Density-matrix bounds for trans-hex-3-ene-1,5-diyne (C₆H₄) as the C2–C3 bond stretches, (8e, 8o)

The model geometry is planar C2h, with these bond lengths in Å: C1–C2, C5–C6 1.20; C2–C3, C4–C5 1.40; C3–C4 1.34; C1–H1, C6–H4 1.05; C3–H2, C4–H3 1.08. Angles: C2–C1–H1 180°, C1–C2–C3 180°, C4–C5–C6 180°, C5–C6–H4 180°, C2–C3–C4 123°, H2–C3–C4 121°. Dihedral: C2–C3–C4–C5 180°. From there C2–C3 is set to r = 1.2, 1.4, 1.7, 2, 2.4, 2.8 and 3.5 Å, the pieces moving rigidly. At each point H is the Coulomb Hamiltonian of 8 electrons in the 8 natural orbitals of a ¹A′ CASSCF/6-31G solution, with 16 inner orbitals (14 a′, 2 a″) kept full. This finite model is defined by its integrals in double precision, and its lower bounds say nothing about the continuum.

Orbitals at 1.4 Å (Cs labels; main atomic weights):
1 (a′): σ(C2–C3); C2 2p 33%, C3 2s 27%, C3 2p 18%
2 (a′): σ(C3–C4); C3 2p 32%, C4 2p 27%, C3 2s 17%
3 (a′): σ(C3–H2); C3 2p 52%, H2 1s 32%
4 (a″): π(C3–C4); C3 2p 48%, C4 2p 46%
5 (a″): π*(C3–C4); C3 2p 47%, C4 2p 46%
6 (a′): σ*(C3–H2); H2 1s 41%, C3 2s 36%
7 (a′): σ*(C3–C4); C3 2p 38%, C4 2p 19%, C4 2s 19%
8 (a′): σ*(C2–C3); C3 2p 37%, C2 2s 30%

E(r) is H's lowest singlet eigenvalue, in millihartree (mEh) from −229.303 hartree. The correlation energy will mean its depth below the restricted Hartree–Fock solution of H that is reached from Φ, the closed-shell determinant of these orbitals with most weight in that state. How do the lower bounds hold up along this path, and do MP2 or coupled cluster fall below them?

Energy bounds are rounded outwards (lower ones down, upper ones up), and MP2, CCSD and CCSD(T) energies towards E. The bounds' gaps, and the percentages that follow, come from the printed numbers.

⟨H⟩ is linear in the one- and two-electron density matrices (the moments), so its minimum under conditions that every state obeys is a lower bound, here certified in interval arithmetic. The minimizing moments are called the optimum. With annihilators a, occupations n = a†a and their total N, ⟨B†B⟩ ≥ 0 for any linear combination B of monomials aa (D), a†a† (Q) or a†a (G). For aaa (T1) or a†aa (T2), the three-electron terms cancel in ⟨B†B + BB†⟩ ≥ 0. The moments are spin-invariant, and obey the sum rules ⟨X(N − 8)⟩ = ⟨XS_z⟩ = 0 for X = 1 or a†a.

Full CI gives the trial state Ψ (¹A′), which is numerically exact, so the gaps below are the lower bounds' own slack.
r | natural occupations | weight of Φ | correlation energy | E ≤
1.2 Å | 1.99 1.98 1.98 1.93 0.07 0.02 0.02 0.01 | 0.94 | 87.6 | −25.351
1.4 Å | 1.99 1.98 1.98 1.93 0.07 0.02 0.02 0.01 | 0.94 | 95.7 | −95.397
1.7 Å | 1.98 1.98 1.97 1.92 0.08 0.03 0.02 0.02 | 0.93 | 108 | −71.830
2 Å | 1.98 1.98 1.93 1.92 0.08 0.07 0.02 0.02 | 0.91 | 121 | −15.349
2.4 Å | 1.98 1.98 1.91 1.82 0.18 0.09 0.02 0.02 | 0.85 | 144 | 49.396
2.8 Å | 1.98 1.98 1.91 1.61 0.39 0.09 0.02 0.02 | 0.75 | 178 | 88.350
3.5 Å | 1.98 1.98 1.90 1.24 0.76 0.10 0.02 0.02 | 0.57 | 249 | 110.097

Lower bounds, with each gap as a share of the correlation energy:
r | DQ | DQG | DQG+T1 | DQG+T1+T2
1.2 Å | −351 (372%) | −37.30 (14%) | −28.36 (3.4%) | −25.586 (0.27%)
1.4 Å | −472 (394%) | −110.21 (15%) | −98.96 (3.7%) | −95.699 (0.32%)
1.7 Å | −500 (396%) | −89.52 (16%) | −76.26 (4.1%) | −72.253 (0.39%)
2 Å | −468 (374%) | −34.61 (16%) | −20.65 (4.4%) | −15.895 (0.45%)
2.4 Å | −427 (331%) | 28.5 (15%) | 43.07 (4.4%) | 48.699 (0.48%)
2.8 Å | −427 (290%) | 66.4 (12%) | 81.54 (3.8%) | 87.595 (0.42%)
3.5 Å | −440 (221%) | 88.3 (8.8%) | 103.82 (2.5%) | 109.407 (0.28%)
mean seconds | 0.1 | 0.2 | 0.5 | 4.0

Next is the DQG optimum, uncertified. An eigenvalue is the least value of a condition's mean square over B with coefficients of norm 1 (– if above −10⁻⁵).
r | DQG gap | largest difference from Ψ's occupations | T1 eigenvalue | T2 eigenvalue | gap closed by T1
1.2 Å | 11.949 | 0.0062 | −0.0054 | −0.0074 | 75%
1.4 Å | 14.813 | 0.0069 | −0.0073 | −0.011 | 76%
1.7 Å | 17.69 | 0.0093 | −0.0091 | −0.014 | 75%
2 Å | 19.261 | 0.013 | −0.010 | −0.015 | 72%
2.4 Å | 20.896 | 0.019 | −0.012 | −0.018 | 70%
2.8 Å | 21.95 | 0.023 | −0.015 | −0.023 | 69%
3.5 Å | 21.797 | 0.021 | −0.019 | −0.027 | 71%

At 1.4 Å, Ψ has the leading weights |22220000⟩ 0.939, |22202000⟩ 0.028, |22111010⟩ 0.0038 (digits are occupations of that point's natural orbitals, in order). The DQG optimum violates T2, for example on orbitals 2 [σ(C3–C4)], 3 [σ(C3–H2)] and 7 [σ*(C3–C4)]. Take B₁ = a†₂↓a₇↑a₃↑ and B₂ = a†₃↓a₇↑a₃↑ (braces are anticommutators).
rounded mean of | Ψ | DQG
{B₁†, B₁} = (1−n₂↓)n₃↑n₇↑ + n₂↓(1−n₃↑)(1−n₇↑) = n₂↓ − n₂↓n₃↑ − n₂↓n₇↑ + n₃↑n₇↑ | 0.0055 | 0.0028
{B₂†, B₂} = n₃↑(1−n₃↓)n₇↑ + (1−n₃↑)n₃↓(1−n₇↑) | 0.0024 | 0.0009
{B₁†, B₂} = −[n₃↑n₇↑ − (1−n₃↑)(1−n₇↑)]a†₃↓a₂↓ = (1 − n₃↑ − n₇↑)a†₃↓a₂↓ | −0.0026 | −0.0028
In the last column the cross term's size exceeds the Cauchy–Schwarz limit √(0.0028×0.0009) = 0.0016. For B = B₁ + B₂, ⟨B†B + BB†⟩ = 0.0028 + 0.0009 − 2×0.0028 = −0.0019, against 0.0027 in Ψ. Alone, this 2×2 block gives E ≥ −110.13, closing 0.5% of the gap.

That optimum also violates T1, for example on orbitals 1 [σ(C2–C3)], 4 [π(C3–C4)], 5 [π*(C3–C4)] and 8 [σ*(C2–C3)]. Take B₁ = a₈↓a₈↑a₄↑ and B₂ = a₈↓a₅↑a₁↑.
rounded mean of | Ψ | DQG
{B₁†, B₁} = n₄↑n₈↑n₈↓ + (1−n₄↑)(1−n₈↑)(1−n₈↓) = 1 − n₄↑ − n₈↑ − n₈↓ + n₄↑n₈↑ + n₄↑n₈↓ + n₈↑n₈↓ | 0.0393 | 0.0432
{B₂†, B₂} = n₁↑n₅↑n₈↓ + (1−n₁↑)(1−n₅↑)(1−n₈↓) | 0.0024 | −0.0002
{B₁†, B₂} = [n₈↓ + (1−n₈↓)]a†₄↑a†₈↑a₅↑a₁↑ = a†₄↑a†₈↑a₅↑a₁↑ | −0.0058 | −0.0072
The last column's −0.0002 for B₂ is already impossible, and the cross term makes it worse. For B = B₁ + 4B₂, ⟨B†B + BB†⟩ = 0.0432 − 16×0.0002 − 8×0.0072 = −0.0176, against 0.0313 in Ψ. Alone, this 2×2 block gives E ≥ −110.14, closing 0.5% of the gap.

At 2.8 Å, where the DQG gap is largest in mEh, Ψ has the leading weights |22220000⟩ 0.751, |22202000⟩ 0.175, |22020200⟩ 0.027. The DQG optimum violates T2, for example on orbitals 3 [π(C3–C4)], 4 [σ(C2–C3)], 5 [σ*(C2–C3)] and 6 [π*(C3–C4)]. Take B₁ = a†₃↓a₆↑a₄↑ and B₂ = a†₄↓a₅↑a₄↑.
rounded mean of | Ψ | DQG
{B₁†, B₁} = (1−n₃↓)n₄↑n₆↑ + n₃↓(1−n₄↑)(1−n₆↑) = n₃↓ − n₃↓n₄↑ − n₃↓n₆↑ + n₄↑n₆↑ | 0.208 | 0.206
{B₂†, B₂} = n₄↑(1−n₄↓)n₅↑ + (1−n₄↑)n₄↓(1−n₅↑) | 0.008 | 0.004
{B₁†, B₂} = −[n₄↑ + (1−n₄↑)]a†₄↓a†₆↑a₅↑a₃↓ = −a†₄↓a†₆↑a₅↑a₃↓ | −0.034 | −0.047
In the last column the cross term's size exceeds the Cauchy–Schwarz limit √(0.206×0.004) = 0.029. For B = B₁ + 3B₂, ⟨B†B + BB†⟩ = 0.206 + 9×0.004 − 6×0.047 = −0.040, against 0.076 in Ψ. Alone, this 2×2 block gives E ≥ 66.9, closing 2.3% of the gap.

That optimum also violates T1, for example on orbitals 3 [π(C3–C4)], 4 [σ(C2–C3)], 5 [σ*(C2–C3)] and 6 [π*(C3–C4)]. Take B₁ = a₅↑a₃↓a₃↑ and B₂ = a₆↑a₄↓a₃↑.
rounded mean of | Ψ | DQG
{B₁†, B₁} = n₃↑n₃↓n₅↑ + (1−n₃↑)(1−n₃↓)(1−n₅↑) = 1 − n₃↑ − n₃↓ − n₅↑ + n₃↑n₃↓ + n₃↑n₅↑ + n₃↓n₅↑ | 0.207 | 0.205
{B₂†, B₂} = n₃↑n₄↓n₆↑ + (1−n₃↑)(1−n₄↓)(1−n₆↑) | 0.008 | 0.005
{B₁†, B₂} = [n₃↑ + (1−n₃↑)]a†₃↓a†₅↑a₆↑a₄↓ = a†₃↓a†₅↑a₆↑a₄↓ | 0.034 | 0.047
In the last column the cross term's size exceeds the Cauchy–Schwarz limit √(0.205×0.005) = 0.032. For B = B₁ − 4B₂, ⟨B†B + BB†⟩ = 0.205 + 16×0.005 − 8×0.047 = −0.091, against 0.063 in Ψ. Alone, this 2×2 block gives E ≥ 66.6, closing 0.9% of the gap.

At 3.5 Å, Ψ has the leading weights |22220000⟩ 0.573, |22202000⟩ 0.349, |22020200⟩ 0.021. The DQG optimum violates T1, for example on orbitals 3 [π(C3–C4)], 4 [σ(C2–C3)], 5 [σ*(C2–C3)] and 6 [π*(C3–C4)]. Take B₁ = a₅↑a₃↓a₃↑ and B₂ = a₆↑a₄↓a₃↑.
rounded mean of | Ψ | DQG
{B₁†, B₁} = n₃↑n₃↓n₅↑ + (1−n₃↑)(1−n₃↓)(1−n₅↑) = 1 − n₃↑ − n₃↓ − n₅↑ + n₃↑n₃↓ + n₃↑n₅↑ + n₃↓n₅↑ | 0.377 | 0.372
{B₂†, B₂} = n₃↑n₄↓n₆↑ + (1−n₃↑)(1−n₄↓)(1−n₆↑) | 0.012 | 0.006
{B₁†, B₂} = [n₃↑ + (1−n₃↑)]a†₃↓a†₅↑a₆↑a₄↓ = a†₃↓a†₅↑a₆↑a₄↓ | −0.053 | −0.068
In the last column the cross term's size exceeds the Cauchy–Schwarz limit √(0.372×0.006) = 0.047. For B = B₁ + 4B₂, ⟨B†B + BB†⟩ = 0.372 + 16×0.006 − 8×0.068 = −0.076, against 0.145 in Ψ. Alone, this 2×2 block gains next to nothing.

MP2, CCSD (iterated from the CISD amplitudes) and CCSD(T) are floating-point values for the same H, on the restricted Hartree–Fock solution that Φ relaxes to. A value below a lower bound is marked with the first rung that shows it. A ? means that the printed bounds do not decide. Unmarked values lie above E.
r | HOMO–LUMO gap (hartree) | MP2 | CCSD | CCSD(T)
1.2 Å | 0.63 | −7.7 | −24.91 | −25.10
1.4 Å | 0.64 | −75.8 | −94.82 | −95.11
1.7 Å | 0.64 | −48.2 | −71.03 | −71.48
2 Å | 0.63 | 14.0 | −14.26 | −14.94
2.4 Å | 0.50 | 90.3 | 51.11 | 49.73
2.8 Å | 0.38 | 146.8 | 90.8 | 87.82 ?
3.5 Å | 0.24 | 191.5 | 112.9 | 104.6 < DQG+T1+T2
CCSD(T) is below this H's exact energy at 3.5 Å, by at least 109.407 − 104.6 = 4.807 mEh (1.9% of the correlation energy).

One point's lower bound and another's upper bound enclose E(3.5 Å) − E(1.4 Å), which the trial energies put at 205.494.
conditions | at least | at most | width over that
DQG | 88.3 − (−95.397) = 183.697 | 110.097 − (−110.21) = 220.307 | 18%
DQG+T1 | 103.82 − (−95.397) = 199.217 | 110.097 − (−98.96) = 209.057 | 4.8%
DQG+T1+T2 | 109.407 − (−95.397) = 204.804 | 110.097 − (−95.699) = 205.796 | 0.48%
DQG proves that 1.4 Å is the lowest of these points in this orbital space, whereas DQ cannot rule out 1.2 Å, 1.7 Å, 2 Å, 2.4 Å, 2.8 Å or 3.5 Å.